Bounds on the magnetization curve of the spin-1/2 Heisenberg antiferromagnet on a partly triangle-decorated martini lattice, J = (1, 1/4, 3/4)

Spins 1/2 sit on the infinite martini lattice with an extra site joined to both ends of each bond of one kind. Its 2D cell has seven sites (A1 to A3, B, C1 to C3), and B(0,−1) is B shifted by (0,−1) cells. Each cell's twelve bonds form three symmetry classes:
class 1, J₁ = 1: A1–A2, A1–A3, A2–A3 (original bonds, making triangles)
class 2, J₂ = 1/4: A1–C1, A1–C2, A2–C1, A2–C3, A3–C2, A3–C3 (making hexagons)
class 3, J₃ = 3/4: A1–B(0,−1), A2–B, A3–B(−1,0) (original bonds, making three-arm stars)
H = Σ J Sᵢ·Sⱼ − h Σ Sᶻᵢ counts each bond once, with ħ = 1. Bound the ground-state energy per site e at every h ≥ 0, and the field h* at which all spins become polarized.

Decimal bounds and ranges are rounded outwards (lower ends down, upper ends up). Gaps and the trial energy's size come from the rounded bounds.

Let c₁, c₂, c₃ be the mean of ⟨S·S⟩ over each class, and m that of ⟨Sᶻ⟩, which by site letter is m = (3/7)m(A) + (1/7)m(B) + (3/7)m(C). Then e = (3/7)c₁ + (3/14)c₂ + (9/28)c₃ − hm. A piece with total spin T has Tᶻ ≤ T, so any rising line under its levels, plotted against T, is an operator inequality in Tᶻ. Averaged over the piece's symmetry copies, it holds for these means in any state. S₁, S₂, … are a piece's spins as listed, and a sum of spins shares its letter with its quantum number.

The bond A1–A2 has levels −3/4, 1/4 at T = 0, 1, so c₁ ≥ max[−3/4, 2m(A) − 3/4].
The bond A1–C1 likewise gives c₂ ≥ max[−3/4, m(A) + m(C) − 3/4].
The bond A1–B(0,−1) likewise gives c₃ ≥ max[−3/4, m(A) + m(B) − 3/4].
(a) On the triangle {A1, A2, A3}, T = S₁+S₂+S₃ gives S₁·S₂ + S₁·S₃ + S₂·S₃ = (1/2)T(T+1) − 9/8. Its lowest level for each T is −3/4, 3/4 at T = 1/2, 3/2, and Tᶻ averages to 3m(A). So
  3c₁ ≥ max[−3/4, (9/2)m(A) − 3/2].
(b) On the three-arm star {B, A2, A1(0,1), A3(1,0)}, K = S₂+S₃+S₄ and T = S₁+K give S₁·K = (1/2)T(T+1) − (1/2)K(K+1) − 3/8. Its lowest level for each T is −3/4, −5/4, 3/4 at T = 0, 1, 2, and Tᶻ averages to 3m(A) + m(B). So
  3c₃ ≥ max[−5/4, 6m(A) + 2m(B) − 13/4].
(c) The triangle {A1, A2, C1} has the levels of (a), and Tᶻ averages to 2m(A) + m(C). So
  c₁ + 2c₂ ≥ max[−3/4, 3m(A) + (3/2)m(C) − 3/2].

Minimizing e under these, with c₁ ≤ 1/4, c₂ ≤ 1/4, c₃ ≤ 1/4, |m(A)| ≤ 1/2, |m(B)| ≤ 1/2 and |m(C)| ≤ 1/2, gives a broken line:
h | optimal c₁, c₂, c₃ | optimal m(A), m(B), m(C) | e ≥
0 to 9/8 | −1/4, −1/4, −5/12 | 0, 1/3, 1/2 | −33/112 − (11/42)h
9/8 to 9/4 | −1/4, 0, −5/12 | 1/6, 1/6, 1/2 | −27/112 − (13/42)h
9/4 to 21/8 | −1/4, 0, −1/12 | 1/6, 1/2, 1/2 | −15/112 − (5/14)h
above 21/8 | 1/4, 1/4, 1/4 | 1/2, 1/2, 1/2 | 27/112 − (1/2)h
As e is concave in h, and its slope is at least −1/2, only the corners need proof, each by a positive combination of the inequalities:
  h = 0: e = (9/28)c₁ + (9/28)c₃ + (3/28)(c₁ + 2c₂) ≥ −9/112 − 15/112 − 9/112 = −33/112
  h = 9/8: e = (9/28)(−m(C)) + (9/56)(c₃ − m(A) − m(B)) + (9/28)c₁ + (9/56)c₃ + (3/56)(2c₁ + 4c₂ − 6m(A) − 3m(C)) ≥ −9/56 − 27/224 − 9/112 − 15/224 − 9/56 = −33/56
  h = 9/4: e = (45/56)(−m(C)) + (9/28)(c₃ − m(A) − m(B)) + (3/28)c₁ + (3/28)(2c₁ − 3m(A)) + (3/56)(2c₁ + 4c₂ − 6m(A) − 3m(C)) ≥ −45/112 − 27/112 − 3/112 − 3/28 − 9/56 = −15/16
  h = 21/8: e = (3/56)(−m(B)) + (27/28)(−m(C)) + (9/28)(c₃ − m(A) − m(B)) + (9/56)(2c₁ − 3m(A)) + (3/56)(2c₁ + 4c₂ − 6m(A) − 3m(C)) ≥ −3/112 − 27/56 − 27/112 − 9/56 − 9/56 = −15/14

Trial states give upper bounds. In the cone state the spins have azimuth 0° at A1, 120° at A2, 240° at A3, 300° at B, 240° at C1, 120° at C2, 0° at C3, advancing by 240° and 120° per cell along the axes, and one polar angle θ. So e ≤ −(9/56) sin²θ + (27/112) cos²θ − (1/2)h cos θ, which is least at cos θ = (28/45)h, up to 1.
State 1 has each class-1 triangle at its lowest level with T = Tᶻ = 1/2, shared equally by its sites, and the other spins up: c₁ = −1/4, c₂ = 1/12, c₃ = 1/12 and m = 5/14, so e ≤ −1/16 − (5/14)h.
State 2 has all spins up: c₁ = 1/4, c₂ = 1/4, c₃ = 1/4 and m = 1/2, so e ≤ 27/112 − (1/2)h.

The pieces are added one at a time below. Gaps are relative to 0.160, the size of the trial energy at h = 0. The last column is what the inequalities allow once e is at most the trial energy, before that is rounded.
h | e ≥ from bonds | with (a) | with (b) | with (c) | e ≤ | gap | m over its saturated value
0 | −0.724 | −0.509 | −0.402 | −0.295 | −0.160 (cone) | 84% | ≤ 0.70
0.5 | −0.759 | −0.545 | −0.438 | −0.426 | −0.241 (state 1) | 116% | ≤ 0.79
1 | −0.831 | −0.628 | −0.569 | −0.557 | −0.419 (state 1) | 86% | 0.25 to 0.81
1.5 | −0.938 | −0.759 | −0.724 | −0.706 | −0.598 (state 1) | 68% | 0.40 to 0.85
2 | −1.045 | −0.890 | −0.878 | −0.861 | −0.776 (state 1) | 53% | 0.48 to 0.95
2.5 | −1.170 | −1.045 | −1.045 | −1.027 | −1.008 (state 2) | 12% | 0.61 to 1.00

Above h = 21/8 the lower bound equals the polarized state's energy, so h* ≤ 21/8. The cone is lower than that state up to h = 45/28. Small tilts εu, with u = −3, −3, 5, 3, 0, 0, 0 on A1, A2, A3, B, C1, C2, C3 and reversed with each step along the first axis, do better. As Σ(uᵢ − uⱼ)² is 128, 86 and 136 by class, they change a cell's energy by ε²/2 times hΣSᵢuᵢ² − ΣJSᵢSⱼ(uᵢ − uⱼ)² = 26h − 503/8, which is negative for h < 503/208. So 2.418 ≤ h* ≤ 2.625.